Confining the equilibrium size of ¹A₁ in two electrons on four charges 1/3 (butterfly)

Two electrons move in the continuum around fixed point charges: two equilateral triangles of side R share the edge X(1)–X(2) and have their tips at X(3) and X(4), with a dihedral angle of 120°. In atomic units Ĥ = h₁ + h₂ + 1/r₁₂ + C/R, with h = −∇²/2 − (1/3)/r_X(1) − (1/3)/r_X(2) − (1/3)/r_X(3) − (1/3)/r_X(4). Here C/R is the centres' exact repulsion, so C is 5·(1/9)/1 + (1/9)/1.5 ≈ 0.630. The point group is C2v, with X(1) at (0.50, 0, −0.22)R, X(2) at (−0.50, 0, −0.22)R, X(3) at (0, 0.75, 0.22)R and X(4) at (0, −0.75, 0.22)R. E(R) is the lowest level in ¹A₁ (totally symmetric). Where is its minimum, with the shape held fixed?

Bounds are rounded outwards (lower ones down, upper ones up), C is rounded down in the bound for small R, and each chord's constant term comes from its rounded slope. Gaps and percentages come from the printed numbers, and the gaps are rounded up.

At each size, h is replaced by certified lower bounds on its levels, and 1/r₁₂ by the smaller (Q r₁₂ Q)⁻¹ on a set Q of orbital pairs. That is Bazley's lower bound on E, and it also gives a ρ below the next level. A normalized ψ of K correlated Gaussians gives the upper bound λ, with residual r = (Ĥ − λ)ψ. For a shift c that makes Ĥ + c positive, (Ĥ − E)(Ĥ − ρ)/(Ĥ + c) ≥ 0. This weighted form of Temple's inequality puts E within the gap μ(ρ + c)/(ρ − λ) of λ, for a certified μ ≥ ⟨r|(Ĥ + c)⁻¹|r⟩, rounded up far enough to cover the rounding of λ. An uncertified scan with a small basis locates the well and guides the choice of sizes. At R = 2.11, where ρ = −0.222 and c = 1.082:

K | λ | weighted gap
8 | −0.2986 | 0.00267·0.86/0.0766 ≤ 0.0300
16 | −0.29954 | 0.000432·0.86/0.07754 ≤ 0.00480
32 | −0.299683 | 6.88×10⁻⁵·0.86/0.077683 ≤ 0.000762
64 | −0.2997057 | 8.15×10⁻⁶·0.86/0.0777057 ≤ 0.0000902
128 | −0.2997082 | 1.12×10⁻⁶·0.86/0.0777082 ≤ 0.0000124
256 | −0.29970854 | 2.32×10⁻⁷·0.86/0.07770854 ≤ 0.00000257

The well's lowest upper bound is U = −0.29970854, at R = 2.11. Other sizes, each with its own c, can do with fewer Gaussians where they lie well above that:

R | Bazley | ρ | K | λ | weighted gap | best lower bound L | seconds
0.7 | −0.0139 | 0.124 | 8 | −0.0015 | 0.00269·1.815/0.1255 ≤ 0.0390 | −0.0139 | 18
1.5 | −0.2886 | −0.187 | 32 | −0.280426 | 5.04×10⁻⁵·1.244/0.093426 ≤ 0.000672 | −0.281098 | 19
1.94 | −0.3051 | −0.217 | 64 | −0.2987042 | 7.31×10⁻⁶·1.069/0.0817042 ≤ 0.0000957 | −0.2987999 | 27
2.065 | −0.3056 | −0.221 | 256 | −0.29964769 | 1.21×10⁻⁷·0.875/0.07864769 ≤ 0.00000135 | −0.29964904 | 160
2.097 | −0.3055 | −0.221 | 256 | −0.29970436 | 1.66×10⁻⁷·0.879/0.07870436 ≤ 0.00000186 | −0.29970622 | 140
2.11 | −0.3055 | −0.222 | 256 | −0.29970854 | 2.32×10⁻⁷·0.86/0.07770854 ≤ 0.00000257 | −0.29971111 | 140
2.12 | −0.3054 | −0.223 | 256 | −0.29970467 | 1.66×10⁻⁷·0.861/0.07670467 ≤ 0.00000187 | −0.29970654 | 150
2.15 | −0.3053 | −0.223 | 256 | −0.29965736 | 1.54×10⁻⁷·0.865/0.07665736 ≤ 0.00000174 | −0.29965910 | 170
2.28 | −0.3042 | −0.225 | 64 | −0.2989032 | 8.09×10⁻⁶·0.819/0.0739032 ≤ 0.0000897 | −0.2989929 | 29
2.9 | −0.2919 | −0.225 | 32 | −0.288069 | 7.37×10⁻⁵·0.698/0.063069 ≤ 0.000816 | −0.288885 | 24
6 | −0.2203 | −0.189 | 8 | −0.2181 | 0.00282·0.377/0.0291 ≤ 0.0366 | −0.2203 | 20
13 | −0.1650 | −0.158 | 8 | −0.151 | no bound | −0.1650 | 18

Scaling lengths by R turns R²Ĥ into a kinetic energy plus R times a fixed potential, so R²E is concave and lies above its chords. Between sizes a and b, R²(E − U) is therefore at least its own chord less |U|(R − a)(b − R). Give each size with L > U the reach w = R√((L − U)/|U|), rounded down. By Cauchy–Schwarz, E stays above U between two sizes whose reaches add up to more than the step between them:

R | L − U | w | w + next w, against the step
0.7 | 0.28580854 | 0.683 | 1.056 > 0.8
1.5 | 0.01861054 | 0.373 | 0.479 > 0.44
1.94 | 0.00090864 | 0.106 | 0.135 > 0.125
2.065 | 0.00005950 | 0.029 | 0.03483 > 0.032
2.097 | 0.00000232 | 0.00583 | —
2.11 | −0.00000257 | no reach | —
2.12 | 0.00000200 | 0.00547 | 0.03307 > 0.03
2.15 | 0.00004944 | 0.0276 | 0.1386 > 0.13
2.28 | 0.00071564 | 0.111 | 0.662 > 0.62
2.9 | 0.01082354 | 0.551 | 3.631 > 3.1
6 | 0.07940854 | 3.08 | 11.79 > 7
13 | 0.13470854 | 8.71 | —

For small R, uniting the centres and dropping the electrons' repulsion (1s², charge 4/3) gives E ≥ −16/9 + 0.6296/R, which is at least −0.21 up to R = 0.4. Its reach there is 0.218, and 0.901 > 0.3 joins it to R = 0.7. For large R, the lowest level of h is above −0.1421 at R = 13 and never falls on stretching (Lieb and Simon), so from there on E ≥ −0.2842 > U. Over all R, then, E is lowest between R = 2.097 and 2.12 (±0.55%). The chords there, rounded down to R²E ≥ 1.32961292 − 1.26253875R and 1.33633393 − 1.26572406R, keep E above −0.2997121 and −0.2997113, so that minimum is in [−0.2997121, −0.29970854]. The minimum is between 0.18859742 and 0.1886010 below separated centres with one 1s electron on a charge 1/3 and one 1s electron on another charge 1/3 (−1/18 − 1/18 = −1/9), a depth known to ±0.00095%. Other ways of breaking up, or of changing shape, may lie lower. Bazley's bounds alone first exceed U at R = 1.5 and 2.9, going outwards.